Contact forces on a line: energy bounds for AAB, AAC and AABC with masses 3 : 2 : 4

Particles on a continuous line, at zero total momentum, have H = Σpᵢ²/2mᵢ − Σgᵢⱼ δ(xᵢ − xⱼ), with ħ = 1, masses m_A = 3, m_B = 2 and m_C = 4, and couplings g_AA = 0, g_AB = 3, g_AC = 2 and g_BC = 2. Like particles are bosons. Bound the bottom E of the spectrum of AAB, AAC and AABC, and test its stability.

Bounds given as decimals are rounded outwards (lower ones down, upper ones up), and decimal values of ε down. Percentages come from the printed numbers.

Pairs. If the kinetic energy is shared out as Σaᵢⱼpᵢⱼ², with pᵢⱼ conjugate to xᵢ − xⱼ, each attractive pair contributes at least −g²/4a. With μ the reduced mass, the naive a = 1/[2μ(N − 1)], for N particles, drops the pairs' overall motion, and Hall and Post's a = (mᵢ + mⱼ)/(2μΣm) does not. Their optimized version also mixes spectators' momenta into each pᵢⱼ (particles are numbered alphabetically). Percentages are gaps to the best upper bound, relative to its size.
For AAB, the attractive pairs AB get a = 5/24 and E ≥ 2 × (−54/5) = −108/5 (88%), or a = 25/96 and E ≥ 2 × (−216/25) = −432/25 (51%). With p₁₃ = (p₁ − p₃)/2 − (33/199)p₂, the shares can be a = 0.3745, rounded down, and E ≥ −12.02 (4.9%).
For AAC, the attractive pairs AC get a = 7/48 and E ≥ 2 × (−48/7) = −96/7 (95%), or a = 49/240 and E ≥ 2 × (−240/49) = −480/49 (39%). With p₁₃ = (p₁ − p₃)/2 − (39/142)p₂, the shares can be a = 0.2775, rounded down, and E ≥ −7.208 (2.4%).
For AABC, the attractive pairs AB, AC and BC get a = (5/36, 7/72, 1/8) and E ≥ 2 × (−81/5) + 2 × (−72/7) − 8 = −2134/35 (106%), or a = (25/144, 49/288, 3/16) and E ≥ 2 × (−324/25) + 2 × (−288/49) − 16/3 ≥ −43.01 (45%). With p₁₃ = (p₁ − p₃)/2 − (9/97)p₂ + (1/194)p₄, p₁₄ = (p₁ − p₄)/2 − (27/176)p₂ − (1/22)p₃ and p₃₄ = (p₃ − p₄)/2 − (9/178)(p₁ + p₂), the shares can be a = (0.2689, 0.1690, 0.1679), rounded down, and E ≥ −34.53 (17%).

Orderings. Cut space into the orderings of the particles, and split each contact's g into shares y and y′ for the two orderings that meet there. In one ordering, give the particles numbers u that step up by y from left to right. Completing the squares |∂ᵢΨ + 2mᵢuᵢΨ|², with Σmu shifted to 0, absorbs those shares and leaves the energy ε = −2[Σmu² − (Σmu)²/Σm], so E ≥ min ε. One choice is y = g/2. Another is Barta's, 2mᵢuᵢ = −∂ᵢ ln ψ for ψ = exp(−Σκᵢⱼ|xᵢ − xⱼ|) with κ = μg, and then ε is ψ's local energy. Mirror images are counted together.
For AAB, κ = 0 (AA) and 18/5 (AB).
ordering | ε for y = g/2 | 2mu from ψ | its ε
AAB | −27/4 | −18/5, −18/5, 36/5 | −432/25
ABA | −27 | −18/5, 0, 18/5 | −108/25
Halving is limited by ABA, where u = (0, 3/2, 3) and E ≥ −2[63/2 − 12²/8] = −27 (136%). Barta's choice is limited by AAB, and gives E ≥ −432/25 (51%).
For AAC, κ = 0 (AA) and 24/7 (AC).
ordering | ε for y = g/2 | 2mu from ψ | its ε
AAC | −24/5 | −24/7, −24/7, 48/7 | −480/49
ACA | −12 | −24/7, 0, 24/7 | −192/49
Halving is limited by ACA, where u = (0, 1, 2) and E ≥ −2[16 − 10²/10] = −12 (70%). Barta's choice is limited by AAC, and gives E ≥ −480/49 (39%).
For AABC, κ = 0 (AA), 18/5 (AB), 24/7 (AC) and 8/3 (BC).
ordering | ε for y = g/2 | 2mu from ψ | its ε
AABC | −185/6 | −246/35, −246/35, 68/15, 200/21 | −32.95
AACB | −40/3 | −246/35, −246/35, 88/21, 148/15 | −43.00
ABAC | −181/3 | −246/35, −8/3, 6/35, 200/21 | −21.36
ABCA | −971/24 | −246/35, −8/3, 8/3, 246/35 | −19.14
ACAB | −197/6 | −246/35, −8/3, −6/35, 148/15 | −33.47
BAAC | −101/6 | −148/15, 6/35, 6/35, 200/21 | −35.69
Halving is limited by ABAC, where u = (0, 3/2, 3, 4) and E ≥ −2[191/2 − 28²/12] = −181/3 (104%). Barta's choice is limited by AACB, and gives E ≥ −43.00 (45%).

Best shares. Maximizing min ε, with y + y′ ≥ g at each contact, is a convex problem, whose solution is rounded here. The last column compares its multipliers with the orderings' probabilities in the best one-term trial state, each rounded so that they add up to 1. For AAB:
ordering | y | ε | probability
AAB | 0, 2 | −12.00 | 0.667 / 0.577
ABA | 1, 1 | −12.00 | 0.333 / 0.423
So E ≥ −12.00 (4.7%, 0.05 s).
For AAC:
ordering | y | ε | probability
AAC | 0, 1.23 | −7.262 | 0.613 / 0.549
ACA | 0.77, 0.77 | −7.115 | 0.387 / 0.451
So E ≥ −7.262, and with six decimals in y, E ≥ −7.205 (2.4%, <0.01 s).
For AABC:
ordering | y | ε | probability
AABC | 0, 1.95, 0.4 | −29.91 | 0.140 / 0.134
AACB | 0, 1.43, 1.6 | −29.96 | 0.169 / 0.142
ABAC | 0.79, 1.05, 0.98 | −30.13 | 0.153 / 0.174
ABCA | 0.99, 1, 1.02 | −29.99 | 0.184 / 0.216
ACAB | 0.86, 0.57, 2.01 | −29.95 | 0.196 / 0.185
BAAC | 2.21, 0, 1.14 | −29.93 | 0.158 / 0.149
So E ≥ −30.13, and with six decimals in y, E ≥ −29.98 (1.3%, 0.03 s).

Upper bounds. The state exp(−Σ c × gap between neighbours) is continuous if each rate c depends only on the two groups that the gap separates, and an ordering then has weight Π1/c, as does its mirror image.
For AAB, ψ has c = 18/5 (A|AB) and 36/5 (B|AA), and the weighted mean of its ε gives E ≤ −54/5. Rates (4.5, 6.6) give −11.33, and a sum of six such terms gives −11.46 (0.2 s).
For AAC, ψ has c = 24/7 (A|AC) and 48/7 (C|AA), and the weighted mean of its ε gives E ≤ −48/7. Rates (3.9, 6.4) give −6.999, and a sum of six such terms gives −7.039 (0.3 s).
For AABC, ψ has c = 246/35 (A|ABC), 148/15 (B|AAC), 200/21 (C|AAB), 492/35 (AA|BC) and 1018/105 (AB|AC), and the weighted mean of its unrounded ε gives E ≤ −29.01. Rates (7.8, 9.1, 9.7, 13, 10) give −29.40, and a sum of six such terms gives −29.60 (1.3 s).

Result. The same method bounds the fragments, whose energies are the break-up thresholds. For AAB, −12.00 ≤ E ≤ −11.46. The thresholds obey E(AB) ≥ −27/5 and E(AA) ≥ 0, so AAB is stable by at least 6.0. For AAC, −7.205 ≤ E ≤ −7.039. The thresholds obey E(AC) ≥ −24/7 and E(AA) ≥ 0, so AAC is stable by at least 3.6. For AABC, −29.98 ≤ E ≤ −29.60. The thresholds obey E(ABC) ≥ −15.26, E(AAB) ≥ −12.00, E(AC) + E(AB) ≥ −8.83 and E(AAC) ≥ −7.21, and the rest are no lower than the last, so AABC is stable by at least 14.